Slowest relaxation of a stirred mixture of 3 species

N particles react by
2A ⇌ B + C, k = 6 forward, 8 back
A + B ⇌ A + C, k = 1 forward, 3 back
A + C ⇌ 2B, k = 9 forward, 2 back
A + C ⇌ 2C, k = 3 forward, 6 back
2B ⇌ B + C, k = 1 forward, 3 back
2B ⇌ 2C, k = 3 forward, 27 back
at rates k·nn′/N, or k·n(n − 1)/N for like reactants. Bound the master equation's least nonzero decay rate Δ, over all compositions, as N → ∞.

All bounds are rounded outwards (lower ones down, upper ones up). The percentage width comes from the printed bounds.

Write dp/dt = −Hp/N. Detailed balance holds at A:B:C = 2:3:1, so H is similar to a sum of positive terms hᵢⱼ, one for each pair of particles. Two particles: H = [[12,0,0,0,−8,0], [0,1,−3,0,0,0], [0,−1,15,−4,0,−12], [0,0,−9,12,−3,−54], [−12,0,0,−2,11,0], [0,0,−3,−6,0,66]] on AA,AB,AC,BB,BC,CC. So a pair term has norm at most 71.746.

Upper bounds. The fractions obey a′ = −12a² − 12ac + 2b² + 16bc + 6c², b′ = 6a² − ab + 21ac − 11b² − 5bc + 54c², c′ = 6a² + ab − 9ac + 9b² − 11bc − 60c². Near an equilibrium, linear observables are eigenfunctions up to an error of order 1/√N, so each nonzero eigenvalue x of the linearized dynamics is at least Δ. Its matrix is minus the Jacobian. For example, by composition A:B:C,
2:3:1 has [[60,−28,−36], [−42,73,−135], [−18,−45,171]]/6, x(3x² − 152x + 1602) = 0, so Δ ≤ (76 − √970)/3 ≤ 14.9518.

Lower bounds. H² sums products of pair terms that coincide (≥ 0), share one particle (T) or are disjoint (R ≥ 0). If T + tR ≥ κH for n particles and some fixed t, averaging over the n-subsets of N particles gives T + tR(n − 3)/(N − 3) ≥ κH(N − 2)/(n − 2). For large N the left side is at most H², so Δ ≥ κ/(n − 2). For n = 3, κ is the least generalized eigenvalue away from the zero mode. On the class of connected states on which H acts:
AAA,AAB,AAC,ABB,ABC,ACC,BBB,BBC,BCC,CCC: H = [[36,0,0,0,−8,0,0,0,0,0], [0,14,−6,0,0,0,0,−16,0,0], [0,−2,42,−4,0,−12,0,0,−16,0], [0,0,−18,14,−6,−54,0,0,0,0], [−36,0,0,−4,27,−6,−12,0,−12,0], [0,0,−6,−6,−1,96,0,−4,0,−36], [0,0,0,0,−9,0,36,−6,−54,0], [0,−12,0,0,0,−18,−6,34,−6,−162], [0,0,−12,0,−3,0,−18,−2,88,0], [0,0,0,0,0,−6,0,−6,0,198]], T = [[864,0,0,16,−320,48,96,0,96,0], [0,152,−240,12,0,324,48,−400,192,2592], [0,−80,1272,−116,72,−684,288,96,−1712,432], [108,18,−522,98,−75,−1584,36,216,324,1944], [−1440,0,216,−50,664,−534,−432,84,24,108], [36,54,−342,−176,−89,4590,36,−268,108,−7668], [324,36,648,18,−324,162,882,−174,−2448,972], [0,−300,216,108,63,−1206,−174,1484,−378,−24624], [108,48,−1284,54,6,162,−816,−126,3794,0], [0,72,36,36,3,−1278,36,−912,0,26244]], κ = −10.26
That proves nothing.

Lower bounds on Δ as n grows. Knabe's version uses only the n-particle gap ε and the pair term's norm, and the other columns are κ/(n − 2):
n | largest matrix | gap ε of H ≥ | Knabe (ε − 71.746)/(n − 2) | t = 0 | t = 1 | t = 100 | seconds
3 | 10 | 6.724 | none | fails (≈ −10) | fails (≈ −10) | fails (≈ −10) | 0.02
4 | 15 | 17.13 | none | fails (≈ −4.2) | fails (≈ −0.91) | 14.81 | 0.02
5 | 21 | 32.48 | none | fails (≈ −1.5) | 3.93 | 14.899 | 0.03
7 | 36 | 77.81 | 1.2128 | 1.61 | 11.0 | 14.927 | 0.03
10 | 66 | 132 | 7.53 | 4.02 | 14.06 | 14.937 | 0.04
15 | 136 | 207 | 10.4 | 5.92 | 14.43 | 14.9437 | 0.09
25 | 351 | 356.6 | 12.3 | 7.44 | 14.66 | 14.9473 | 0.6

So 14.9473 ≤ Δ ≤ 14.9518, a width of 0.030% of the upper bound. A worst state (uncertified) at n = 25, t = 100 has mean composition 35:49:16%, against 33:50:17% for the best equilibrium above.